N-representability conditions along a potential curve: starting from the valence electrons of hydrogen sulfide with its S–H2 and S–H3 bonds stretched to 1.55 Å

We compare three geometries.
A. Hydrogen sulfide (H₂S, SMILES S), with its S–H2 and S–H3 bonds stretched from 1.33 to 1.55 Å.
B. Hydrogen sulfide, with its S–H2 and S–H3 bonds stretched from 1.33 to 2.30 Å.
C. Hydrogen sulfide, with its S–H2 and S–H3 bonds stretched from 1.33 to 3.40 Å.

We keep 8 electrons in 6 localized RHF/cc-pVDZ orbitals, and freeze the other 10. Filled in the mean field: 1 = s(S), 2 = p(S), 3 = σ(S–H2), 4 = σ(S–H3). Empty: 5 = σ*(S–H2), 6 = σ*(S–H3).

H = Σ h_pq E_pq + ½ Σ (pq|rs)(E_pq E_rs − δ_qr E_ps), where E_pq = a_p†a_q + b_p†b_q, and a and b annihilate up and down electrons. Our bounds are for this finite model, defined by these rounded integrals, with h_pq = h_qp, (pq|rs) = (qp|rs) = (rs|pq) and all others zero. Repulsion integrals under 15 were replaced by their mean field. All energies are in millihartree. H leaves out the nuclear repulsion and the frozen electrons' energy, which change with the geometry, so only the gaps can be compared between geometries. Each integral is given at A/B/C.
h11 = −3514/−3518/−3416, h22 = −3128/−3006/−2877, h33 = −3255/−2620/−2219, h44 = −3255/−2620/−2219, h55 = −2692/−2451/−2172, h66 = −2692/−2451/−2172, h13 = −221/−122/−29, h14 = −221/−122/−29, h15 = −93/−56/−30, h16 = −93/−56/−30, h34 = −109/−16/−2, h35 = −384/−518/−650, h36 = −42/0/0, h45 = −42/0/0, h46 = −384/−518/−650, h56 = 37/−3/−1
(11|11) = 571/542/529, (11|22) = 459/477/480, (11|33) = 359/339/311, (11|44) = 359/339/311, (11|55) = 373/344/309, (11|66) = 373/344/309, (22|22) = 466/475/478, (22|33) = 374/321/285, (22|44) = 374/321/285, (22|55) = 363/319/282, (22|66) = 363/319/282, (33|33) = 565/408/331, (33|44) = 331/257/207, (33|55) = 507/411/351, (33|66) = 323/254/204, (44|44) = 565/408/331, (44|55) = 323/254/204, (44|66) = 507/411/351, (55|55) = 505/443/388, (55|66) = 316/252/201, (66|66) = 505/443/388
(12|12) = 87/103/105, (13|13) = 26/44/49, (14|14) = 26/44/49, (15|15) = 46/51/50, (16|16) = 46/51/50, (23|23) = 22/0/0, (24|24) = 22/0/0, (25|25) = 18/0/0, (26|26) = 18/0/0, (35|35) = 135/153/180, (46|46) = 135/153/180
(11|15) = −23/−15/0, (11|16) = −23/−15/0, (11|35) = 97/127/156, (11|46) = 97/127/156, (11|56) = −20/0/0, (22|13) = 18/0/0, (22|14) = 18/0/0, (22|35) = 77/103/131, (22|46) = 77/103/131, (33|13) = 43/34/0, (33|15) = 58/35/15, (33|34) = 15/0/0, (33|35) = −38/−29/−22, (33|45) = 21/0/0, (33|46) = 62/66/74, (44|14) = 43/34/0, (44|16) = 58/35/15, (44|34) = 15/0/0, (44|35) = 62/66/74, (44|36) = 21/0/0, (44|46) = −38/−29/−22, (55|13) = 21/20/0, (55|15) = 38/25/0, (55|35) = −56/−56/−56, (55|46) = 62/67/74, (66|14) = 21/20/0, (66|16) = 38/25/0, (66|35) = 62/67/74, (66|46) = −56/−56/−56
(12|23) = 19/0/0, (12|24) = 19/0/0, (13|15) = 32/46/49, (14|16) = 32/46/49, (15|16) = −15/0/0, (23|25) = 17/0/0, (24|26) = 17/0/0, (35|46) = 27/38/52

We want one set of conditions that bounds the energy E of the lowest singlet well at all three geometries. Which are needed where? The variational 2-RDM (two-electron reduced density matrix) lower bound, or bootstrap, is a semidefinite program. Its unknowns are the one- and two-body moments (expectation values), and it minimizes ⟨H⟩ under conditions that the true state meets. The moments that it finds, the minimizer, need not be those of any state. They can be taken real, and averaged over spin rotations and the changes of orbitals' signs that leave H unchanged. We start with the sum rules ⟨N⟩ = 8, ⟨E_pq N⟩ = 8⟨E_pq⟩ and ⟨S²⟩ = 0, and with ⟨O†O⟩ ≥ 0 for every O that removes two electrons (the P condition), adds two (Q) or moves one (G). At each step we try further conditions, going on to larger ones, up to a limit, if none gains much. We shortlist them by their results, and from that list keep the cheapest that lowers the largest gap at least three quarters as much as the best.

For orbital 1, say, α1 = a1†a1, β1 = b1†b1, α1′ = 1 − α1, n1 = E11, m1 = 2 − n1, q1 = n1 − 1, S1 is its spin, and z1, s1 and d1 project on zero, single and double occupation. Numbers are computed in floating point unless they are called proved. Proved bounds are rounded outwards. Unproved energies and gains can be off by 1 in their last digit, as we round them so that they add up. Working uses the printed numbers, an expectation value given without working uses the unrounded moments, and a 0 may be a small number rounded.

The upper bounds come from trial states. Their main configurations are given as the number of electrons in each orbital, with their weights rounded down.
At A, the lowest singlet eigenvector is at −15521.421, with 222200 95.7%, 220220 1.7%, 222002 1.7%, 221111 0.10%, 121220 0.09%, 122102 0.09%.
At B, the lowest singlet eigenvector is at −13982.013, with 222200 75.5%, 220220 10.7%, 222002 10.7%, 220022 1.6%, 121220 0.27%, 122102 0.27%.
At C, the lowest singlet eigenvector is at −12951.910, with 212210 19.1%, 212201 19.1%, 211220 11.9%, 212102 11.9%, 210221 10.5%, 212012 10.5%.

Step 1. P, Q and G leave gaps of 0.811, 1.761 and 2.045.

We look at A. We show a few of the moments, rounded, in units of 10⁻⁴. We mostly pick ones that differ a lot from the trial state's, or that a test below depends on.
moment | meaning | trial state | minimizer
d6 | σ*(S–H3) doubly occupied | 206 | 212
m3n6 | holes in σ(S–H2) times electrons in σ*(S–H3) | 31 | 272
m4n5 | holes in σ(S–H3) times electrons in σ*(S–H2) | 31 | 272
n5n6 | electrons in σ*(S–H2) times electrons in σ*(S–H3) | 33 | 318
S5·S6 | spin correlation of σ*(S–H2) and σ*(S–H3) | −2 | −15
E51² | a pair from s(S) to σ*(S–H2) | −590 | −682
E61² | a pair from s(S) to σ*(S–H3) | −590 | −682
Against the trial state, the minimizer changes the terms of H that move no electrons by +2.08. Among the others, it saves most on moving a pair from s(S) to σ*(S–H2) (−0.42), then a pair from s(S) to σ*(S–H3) (−0.42), then two electrons from σ(S–H2) and σ(S–H3) to σ*(S–H2) and σ*(S–H3) (−0.37).
With K = n5 + n6 electrons excited, ⟨K(K − 1)⟩/⟨K⟩ would be 1 for double excitations alone. It is 1.04 in the trial state and 1.65 in the minimizer, whose excitations come in larger bunches.

To find the numbered tests, we scan thousands of simple inequalities at the minimizer, and pick a few that it breaks, favouring short ones with a large estimated gain.

Erdahl's T2 condition is ⟨O†O + OO†⟩ ≥ 0 for any sum O of products of a creator followed by two annihilators. The three-body terms cancel.
(1) This tests the amplitude for moving two electrons from σ(S–H3) and σ*(S–H2) to σ(S–H2) and σ*(S–H3) with the T2 operators u = b6†a5a6, v = b3†a4a6 and w = b4†a3a6, writing (u,v) for ⟨u†v + vu†⟩.
(u,u) = ⟨α5α6β6′ + α5′α6′β6⟩ = ⟨β6 + α5α6 − α5β6 − α6β6⟩ = 225 + 75 − 84 − 212 = 4
(v,v) = ⟨β3′α4α6 + β3α4′α6′⟩ = ⟨α4′ − β3′α4′ + β3′α6 − α4′α6⟩ = 201 − 64 + 69 − 200 = 6
(w,w) = ⟨α3β4′α6 + α3′β4α6′⟩ = ⟨α3′ − α3′β4′ − α3′α6 + β4′α6⟩ = 201 − 64 − 67 + 196 = 266
(u,v) = ⟨−a4†b6†b3a5⟩ = −4
(u,w) = ⟨−a3†b6†b4a5⟩ = −52
(v,w) = ⟨−a4†b4†b3a3⟩ = −1
For O = 5u + v + w, (O,O) = 25(4) + 6 + 266 + 10(−4) + 10(−52) + 2(−1) = −190, which is impossible. The trial state gives 94. Mixing in 190/284 ≈ 67% of the trial state would repair it, so alone it can close at most that much of the gap.

We look at B.
moment | meaning | trial state | minimizer
m3m4 | holes in σ(S–H2) times holes in σ(S–H3) | 693 | 343
m3n6 | holes in σ(S–H2) times electrons in σ*(S–H3) | 708 | 381
m4n5 | holes in σ(S–H3) times electrons in σ*(S–H2) | 708 | 381
E51² | a pair from s(S) to σ*(S–H2) | −507 | −700
E53E64 | electrons from σ(S–H2) to σ*(S–H2) and from σ(S–H3) to σ*(S–H3) | −685 | −1331
Against the trial state, the minimizer changes the terms of H that move no electrons by +2.49. Among the others, it saves most on moving two electrons from σ(S–H2) and σ(S–H3) to σ*(S–H2) and σ*(S–H3) (−4.91).

We look at C.
moment | meaning | trial state | minimizer
q2 | excess electrons in p(S) | 0 | 4790
q5 | excess electrons in σ*(S–H2) | 524 | −1094
s2 | p(S) singly occupied | 10000 | 5143
m4q5 | holes in σ(S–H3) times excess electrons in σ*(S–H2) | 844 | −5192
E53² | a pair from σ(S–H2) to σ*(S–H2) | −4605 | −6696
Against the trial state, the minimizer changes the terms of H that move no electrons by −13.12. Among the others, it saves most on moving a pair from σ(S–H2) to σ*(S–H2) (−37.64), then a pair from σ(S–H3) to σ*(S–H3) (−37.64), then two electrons from σ(S–H2) and σ(S–H3) to σ*(S–H2) and σ*(S–H3) (−14.20).

(2) This tests the amplitude for moving a pair from σ(S–H3) to σ*(S–H3) with the T2 operators u = b4†a4a5, v = b4†a5a6 and w = b6†a4a5.
(u,u) = ⟨α4β4′α5 + α4′β4α5′⟩ = ⟨α4′ − α4′β4′ − α4′α5 + β4′α5⟩ = 295
(v,v) = ⟨β4′α5α6 + β4α5′α6′⟩ = ⟨1 − β4′ − α5 − α6 + β4′α5 + β4′α6 + α5α6⟩ = 1609
(w,w) = ⟨α4α5β6′ + α4′α5′β6⟩ = ⟨α5 − α4′α5 + α4′β6 − α5β6⟩ = 6624
(u,v) = ⟨a6†a4 − a6†a4β4′ − a6†a4α5⟩ = 659
(u,w) = ⟨b6†b4α4′ − b6†b4α5⟩ = 162
(v,w) = ⟨a6†b6†b4a4⟩ = −3348
For O = 2u − 2v − w, (O,O) = 4(295) + 4(1609) + 6624 − 8(659) − 4(162) + 4(−3348) = −5072, which is impossible. The trial state gives 8068. So alone it can close at most 5072/13140 ≈ 39% of the gap.

(3) X = m3 − q5, or 3 less the electrons in σ(S–H2) and σ*(S–H2), takes integer values, so X² ≥ X.
⟨X⟩ = ⟨m3 − q5⟩ = 6278 − (−1094) = 7372
⟨X²⟩ = ⟨1 + m3 + 2 z3 − s5 − 2 m3q5⟩ = 10000 + 6278 + 2(2682) − 2693 − 2(5967) = 7015
⟨½X(X − 1)⟩ = ½(7015) − ½(7372) = −178.5, which is impossible. The trial state gives 2.1.

T1 is like T2, but for products of three annihilators. T2′ extends T2 by letting each of its two squares add its own single annihilators, on any of the same orbitals, to O. Braces limit O to some orbitals. Three sets in braces give the orbitals for each of O's three factors. We can ask that a few orbitals have a positive reduced density matrix, with only the electron numbers and spins that the other orbitals can complete. Its higher moments are new unknowns, shared with any other condition on those orbitals.
A condition's cost is its number of Lagrange multipliers: one for an equation or inequality, and r(r + 1)/2 for each spin block with r rows, which makes 2034 for P, Q and G. Its gain is the rise in the bound when we add it and solve again.
To search for good orbitals for a type of condition, we estimate the gains of many choices at one geometry, solve with up to three of the most promising, and list the best at that geometry. Other candidates may just take the orbitals of a numbered test. In all we solve with 21 conditions, and list 12.
condition | cost | gain at A | gain at B | gain at C | largest gap
(1) alone | 1 | 0.008 | 0.000 | 0.000 | 2.045
(3) alone | 1 | 0.000 | 0.000 | 0.199 | 1.846
(2) alone | 1 | 0.000 | 0.000 | 0.065 | 1.980
(1) with any coefficients | 6 | 0.008 | 0.000 | 0.000 | 2.045
density matrix of {3,5} | 15 | 0.000 | 0.000 | 0.252 | 1.793
T1 on {3,5,6} | 37 | 0.000 | 0.000 | 0.321 | 1.761
T2 on {4,6}†{5}{4,6} | 46 | 0.000 | 0.000 | 0.077 | 1.968
T2′ on {4,6} | 81 | 0.000 | 0.000 | 0.036 | 2.009
density matrix of {3,4,6} | 91 | 0.065 | 0.019 | 0.621 | 1.742
T1 on {3,5}{5,6}{3,4,6} | 130 | 0.061 | 0.019 | 0.437 | 1.742
T2 on {3,5}†{4,6}{4,5,6} | 157 | 0.019 | 0.017 | 0.423 | 1.744
T2 on {1,3,4,6}†{4}{1,5,6} | 378 | 0.044 | 0.135 | 0.028 | 2.017
We keep the density matrix of {3,5}, and the gaps become 0.811, 1.761 and 1.793.

Step 2. The largest gap is at C.
moment | meaning | trial state | minimizer
q2 | excess electrons in p(S) | 0 | 5618
q6 | excess electrons in σ*(S–H3) | 524 | −716
s2 | p(S) singly occupied | 10000 | 4281
m3q6 | holes in σ(S–H2) times excess electrons in σ*(S–H3) | 844 | −5571
E53² | a pair from σ(S–H2) to σ*(S–H2) | −4605 | −7789

(4) X = m4 − q6, or 3 less the electrons in σ(S–H3) and σ*(S–H3), takes integer values, so X² ≥ X.
⟨X⟩ = ⟨m4 − q6⟩ = 6138 − (−716) = 6854
⟨X²⟩ = ⟨1 + m4 + 2 z4 − s6 − 2 m4q6⟩ = 10000 + 6138 + 2(2435) − 3087 − 2(5710) = 6501
⟨½X(X − 1)⟩ = ½(6501) − ½(6854) = −176.5, which is impossible. The trial state gives 2.1.

(5) This tests the amplitude for moving a pair from σ(S–H3) to σ*(S–H3) with the T2 operators u = b3†a6b6, v = b3†a4b4 and w = b3†a3b4.
(u,u) = ⟨β3′α6β6 + β3α6′β6′⟩ = ⟨1 − β3′ − α6 − β6 + β3′α6 + β3′β6 + α6β6⟩ = 1029
(v,v) = ⟨β3′α4β4 + β3α4′β4′⟩ = ⟨β3′ − β3′α4′ − β3′β4′ + α4′β4′⟩ = 5500
(w,w) = ⟨α3β3′β4 + α3′β3β4′⟩ = ⟨β3′ − α3′β3′ + α3′β4′ − β3′β4′⟩ = 623
(u,v) = ⟨a6†b6†b4a4⟩ = −3036
(u,w) = ⟨a6†b6†b4a3⟩ = 223
(v,w) = ⟨a4†a3β3′ − a4†a3β4′⟩ = −41
For O = 4u + 2v − w, (O,O) = 16(1029) + 4(5500) + 623 + 16(−3036) − 8(223) − 4(−41) = −11109, which is impossible. The trial state gives 27434.

We solve with 15 conditions, and list 8.
condition | cost | gain at A | gain at B | gain at C | largest gap
(4) alone | 1 | 0.000 | 0.000 | 0.147 | 1.761
density matrix of {4,6} | 15 | 0.000 | 0.000 | 0.214 | 1.761
T2′ on {3,4} | 81 | 0.000 | 0.000 | 0.000 | 1.793
density matrix of {3,4,6} | 91 | 0.065 | 0.019 | 0.692 | 1.742
T1 on {3,4,5,6} | 220 | 0.066 | 0.027 | 0.741 | 1.734
density matrices of {1,3,5}, {1,4,6} and {3,4,6} | 273 | 0.186 | 0.516 | 1.002 | 1.245
density matrices of {3,4,6}, {3,5,6} and {4,5,6} | 273 | 0.081 | 0.036 | 0.979 | 1.725
T2 on {3,4,6} | 423 | 0.009 | 0.001 | 0.210 | 1.760
We keep the density matrices of {1,3,5}, {1,4,6} and {3,4,6}, and the gaps become 0.625, 1.245 and 0.791.

Step 3. The largest gap is at B.
moment | meaning | trial state | minimizer
m2 | holes in p(S) | 1 | 36
m2n5 | holes in p(S) times electrons in σ*(S–H2) | 1 | 53
m3m4 | holes in σ(S–H2) times holes in σ(S–H3) | 693 | 575
E53 | an electron from σ(S–H2) to σ*(S–H2) | −285 | −277
E53E64 | electrons from σ(S–H2) to σ*(S–H2) and from σ(S–H3) to σ*(S–H3) | −685 | −1292

Doublet or quartet limits O to that spin.
We solve with 24 conditions, and list 12. From a long list like this one we also drop some at random, but never the best of all at that geometry.
condition | cost | gain at A | gain at B | gain at C | largest gap
T2′ on {1,2} | 81 | 0.000 | 0.000 | 0.000 | 1.245
T2′ on {2,3} | 81 | 0.000 | 0.000 | 0.008 | 1.245
density matrix of {3,4,5} | 91 | 0.023 | 0.008 | 0.227 | 1.237
density matrix of {3,5,6} | 91 | 0.015 | 0.012 | 0.233 | 1.233
T1 on {3,4,5,6} | 220 | 0.021 | 0.036 | 0.208 | 1.209
density matrices of {1,2,3}, {3,4,5}, {3,5,6} and {4,5,6} | 364 | 0.028 | 0.020 | 0.315 | 1.225
quartet T2 on {1,3,4,5,6}†{3,5,6}{4,5,6} | 465 | 0.146 | 0.265 | 0.027 | 0.980
density matrix of {3,4,5,6} | 507 | 0.308 | 0.848 | 0.651 | 0.397
T1 on {4,5,6}{1,3,4,6}{1,3,5,6} | 796 | 0.051 | 0.174 | 0.239 | 1.071
T1 on {1,3,4,5,6} | 875 | 0.140 | 0.207 | 0.246 | 1.038
T2 on {3,4,5,6}†{3,5,6}{3,4,5,6} | 2130 | 0.122 | 0.458 | 0.333 | 0.787
all of T1 | 2695 | 0.316 | 0.427 | 0.319 | 0.818
We keep the density matrix of {3,4,5,6}, and the gaps become 0.317, 0.397 and 0.140.

Step 4. The largest gap is at B.
moment | meaning | trial state | minimizer
m2 | holes in p(S) | 1 | 26
m2n5 | holes in p(S) times electrons in σ*(S–H2) | 1 | 28
m2n6 | holes in p(S) times electrons in σ*(S–H3) | 1 | 28
E53 | an electron from σ(S–H2) to σ*(S–H2) | −285 | −279
E64 | an electron from σ(S–H3) to σ*(S–H3) | −285 | −279

We solve with 9 conditions, and list 5.
condition | cost | gain at A | gain at B | gain at C | largest gap
density matrix of {1,3,4,5} | 507 | 0.161 | 0.167 | 0.059 | 0.230
T2′ on {1,3,4} | 606 | 0.000 | 0.000 | 0.002 | 0.397
T2 on {1,3,4,5,6}†{1,6}{1,3,4,6} | 2155 | 0.043 | 0.013 | 0.020 | 0.384
T2 on {1,3,4}†{1,3,4}{3,4,5,6} | 2208 | 0.021 | 0.020 | 0.048 | 0.377
all of T1 | 2695 | 0.178 | 0.177 | 0.048 | 0.220
We keep the density matrix of {1,3,4,5}, and the gaps become 0.156, 0.230 and 0.081.

The non-parallelity error, the largest gap less the smallest, has gone from 1.234 to 0.149. For comparison, P, Q and G would leave 0.313, 1.011 and 0.816 with all of T1 at a cost of 2695, or 0.014, 0.093 and 0.340 with all of T2′ at a cost of 30201.

For the conditions that we kept, the Lagrange multipliers write H as a constant plus terms with nonnegative expectation values (a sum-of-squares certificate, too long to print). Rounding them and the trial states, checking in exact arithmetic and rounding the result outwards proves −15521.578 ≤ E(A) ≤ −15521.421, −13982.244 ≤ E(B) ≤ −13982.012 and −12951.992 ≤ E(C) ≤ −12951.910.
Evaluating the certificate in the trial state shows where the remaining gap at B is, rounded so as to add up: 0.016 in P, 0.035 in Q, 0.055 in G, 0.055 in the density matrices of {1,3,5}, {1,4,6} and {3,4,6}, 0.026 in the density matrix of {3,4,5,6} and 0.043 in the density matrix of {1,3,4,5}. The other condition has under 0.001.